Lowest level of a decomino with free, repulsive and attractive walls

· · A B
C D E ·
F G H ·
I J · ·

In the union of these 10 unit squares, a particle has the energy ∫|∇ψ|² + ∮αψ², so that ∂ψ/∂n + αψ = 0 on the boundary. Here α = −1.5 along the right of EH and the right of B; α = 5 along the left of CFI, the top of CD and the bottom of B; and α = 0 (free, or Neumann) on every other wall. Bound the lowest eigenvalue λ, in the continuum, and decide its sign. Also bound s = ∫ψ² over the walls with α = −1.5, for the normalized ground state.

Bounds are rounded outwards (lower ones down, upper ones up). Gaps and the bounds on s come from the printed numbers.

A constant ψ gives λ ≤ (5×6 − 1.5×3)/10 = 51/20. Along a straight run of squares, the energy per unit probability is at least the lowest level of an interval with the same length and end coefficients.

direction | runs | length | α at the ends | level ≥
along x | AB | 2 | −1.5, 0 | −2.272
along x | CDE, FGH | 3 | −1.5, 5 | −2.250
along x | IJ | 2 | 0, 5 | 0.510
along y | AEH | 3 | 0, 0 | 0
along y | B | 1 | 0, 5 | 1.726
along y | CFI, DGJ | 3 | 0, 5 | 0.241

No square's two runs are cheaper than A's, so slicing gives λ ≥ −2.272.

From above, try a piecewise bilinear ψ with these corner values:

 ·  ·  1  1  2
 0  0  1  2  0
 0  1  3 14  ·
 0  1  3 19  ·
 0  1  1  ·  ·

Summed over A to J, ∫|∇ψ|² = (4 + 12 + 4 + 28 + 610 + 6 + 24 + 1156 + 6 + 16)/6 = 311 and ∫ψ² = (58 + 60 + 4 + 70 + 1180 + 12 + 156 + 3994 + 12 + 88)/36 = 313/2. The integral of ψ² is 1055/3 where α = −1.5 and 5/3 where α = 5. So λ ≤ −1249/939 ≤ −1.330.

Hersch's method gives each shared edge its own number p, and adds p∫ψ² over that edge to the energy on one side and −p∫ψ² on the other, which changes nothing in total. Each square then separates into intervals with these Robin coefficients at their ends (α at walls), and λ is at least the lowest square's level. The table gives each interval's two coefficients and its ground state, with rounded constants and coordinates measured within the square, and adds up the exact levels, each rounded down.

square | x ends: ground state | y ends: ground state | level ≥
A | (0, 1.2): cos(0.918x) | (−1.5, 0): cosh(1.62(1−y)) | 0.842 − 2.631 = −1.789
B | (−1.2, −1.5): cosh(1.87x − 0.76) | (5, 0): cos(1.31(1−y)) | −3.492 + 1.726 = −1.766
C | (5, −1.8): sinh(1.75x + 0.37) | (−0.2, 5): sin(1.17(1−y) + 0.23) | −3.057 + 1.372 = −1.685
D | (1.8, −1.6): sinh(1.59x + 1.4) | (−0.4, 5): sin(0.992(1−y) + 0.20) | −2.535 + 0.983 = −1.552
E | (1.6, −1.5): sinh(1.49x + 1.7) | (−0.4, 1.5): sin(0.603(1−y) + 0.38) | −2.235 + 0.363 = −1.872
F | (5, −1.6): sinh(1.52x + 0.31) | (0.3, 0.2): cos(0.691y − 0.41) | −2.312 + 0.477 = −1.835
G | (1.6, −1.8): cosh(1.81x + 1.4) | (1.5, 0.4): cos(1.21y − 0.89) | −3.262 + 1.465 = −1.797
H | (1.8, −1.5): sinh(1.49x + 1.2) | (0, 0.4): cos(0.593y) | −2.207 + 0.351 = −1.856
I | (5, −1.3): sinh(1.14x + 0.23) | (0, −0.3): cosh(0.577y) | −1.310 − 0.333 = −1.643
J | (1.3, 0): cos(0.943(1−x)) | (0, −1.5): cosh(1.62y) | 0.889 − 2.631 = −1.742

Hence λ ≥ −1.872, set by E. Subdividing tightens this. Each row below uses the optimal p on its grid for the lower bound, and Rayleigh–Ritz with piecewise biquadratic functions for the upper one. The best trial state's kinetic energy is 2.66. Graded parts grow as 1:3:5:… from both ends.

parts per side | numbers p | functions | lower | upper | gap/kinetic energy | time
1 | 12 | 57 | −1.851 | −1.713 | 5.2% | 7 ms
2 equal | 64 | 193 | −1.803 | −1.744 | 2.2% | 20 ms
4 graded | 288 | 705 | −1.774 | −1.757 | 0.64% | 30 ms
8 graded | 1216 | 2689 | −1.7638 | −1.7595 | 0.16% | 0.1 s
16 graded | 4992 | 10497 | −1.7611 | −1.7599 | 0.045% | 0.3 s

The attraction pulls λ below zero, which the bilinear trial state is the first to prove.

If α = −1.5 is changed to β, the old ground state shows that the new level is at most −1.7599 + (β + 1.5)s.

β | lower | upper | hence
−2.25 | −4.5545 | −4.5528 | s ≤ 3.73
−1.65 | −2.2296 | −2.2277 | s ≤ 3.14
−1.35 | −1.3396 | −1.3376 | s ≥ 2.80
−0.75 | −0.1061 | −0.1041 | s ≥ 2.20

The best biquadratic trial state has s = 2.97, with 99.4% along the right of EH and 0.6% along the right of B.